A stack of two layers of electrons and holes

Fermions with the Coulomb interaction fill parallel planes, each with density 1/(πr_s²) and a neutralizing background in that plane, with no tunnelling. In Hartree units, we bound the ground-state energy per particle, ε, for d = 1, 3 and 5.

Layer | Height z | Charge | r_s | Flavours | Principal masses
1 | 0 | −1 | 2 | 4 | 1, 4
2 | d | 1 | 2 | 2 | 5, 20

Bounds on ε are rounded outwards (lower ones down, upper ones up). Gaps and the trial's gain come from the printed numbers.

A layer with ν flavours has kinetic energy at least t = 1/(ν m r_s²), and its Fermi sea has the exchange energy −8/(3π√ν r_s), with m the masses' geometric mean and exchange reduced by the ellipse. From above, each layer is independently a sea, a polarized sea or a crystal (a polarized determinant of Gaussians on a triangular lattice). Let x be its share of the particles.

Layer | Share x | t | Exchange | Best state | Kinetic | Potential
1 | 1/2 | 0.0312 | −0.206 | polarized | 0.1250 | −0.4120
2 | 1/2 | 0.0125 | −0.291 | crystal | 0.0626 | −0.4970
So Σxt = 0.0219 and ε ≤ −0.360.

From below (Onsager, Lieb–Narnhofer), smear each charge of layer i, and its background, over a ball of radius Rᵢ, and let zᵢⱼ be the layers' distances. By Newton's theorem that can only lower repulsion, and leaves attraction alone if Rᵢ + Rⱼ ≤ zᵢⱼ. The smeared energy is positive, once the self-energies 3x/(5R) are added. A sheet's potential is −2πn|z|, so unsmearing the backgrounds costs xᵢ⟨|zᵢⱼ + h − h′| − zᵢⱼ⟩/r_s,j² for each ordered pair of layers, h and h′ being heights in their balls. Within a layer that's 18xR/(35r_s²). For hollow shells 3/5 and 18/35 become 1/2 and 2/3.

d = 1 | 1 | 2
R | 0.5 | 0.5
R/r_s | 0.25 | 0.25
self-energy | 0.6000 | 0.6000
own background | 0.0321 | 0.0321
Opposite charges about touch for 1–2 (0.5 + 0.5 ≤ 1). No two layers' balls overlap. So ε ≥ 0.0219 − 1.2000 − 0.0642, which certifies −1.243.

d = 3 | 1 | 2
R | 1.5 | 1.5
R/r_s | 0.75 | 0.75
self-energy | 0.2000 | 0.2000
own background | 0.0964 | 0.0964
Opposite charges about touch for 1–2 (1.5 + 1.5 ≤ 3). No two layers' balls overlap. So ε ≥ 0.0219 − 0.4000 − 0.1928, which certifies −0.571.

d = 5 | 1 | 2
R | 2.2 | 2.2
R/r_s | 1.1 | 1.1
self-energy | 0.1364 | 0.1364
own background | 0.1414 | 0.1414
No two layers' balls overlap. So ε ≥ 0.0219 − 0.2728 − 0.2828, which certifies −0.534.

ε ≥ | d = 1 | d = 3 | d = 5
equal shells | −1.062 (R = 0.5) | −0.562 (R = 1.5) | −0.556 (R = 1.73)
unequal shells | −1.062 | −0.562 | −0.556
unequal balls | −1.243 | −0.571 | −0.534
best gap/0.382, the trial's gain over Σxt | 184% | 53% | 46%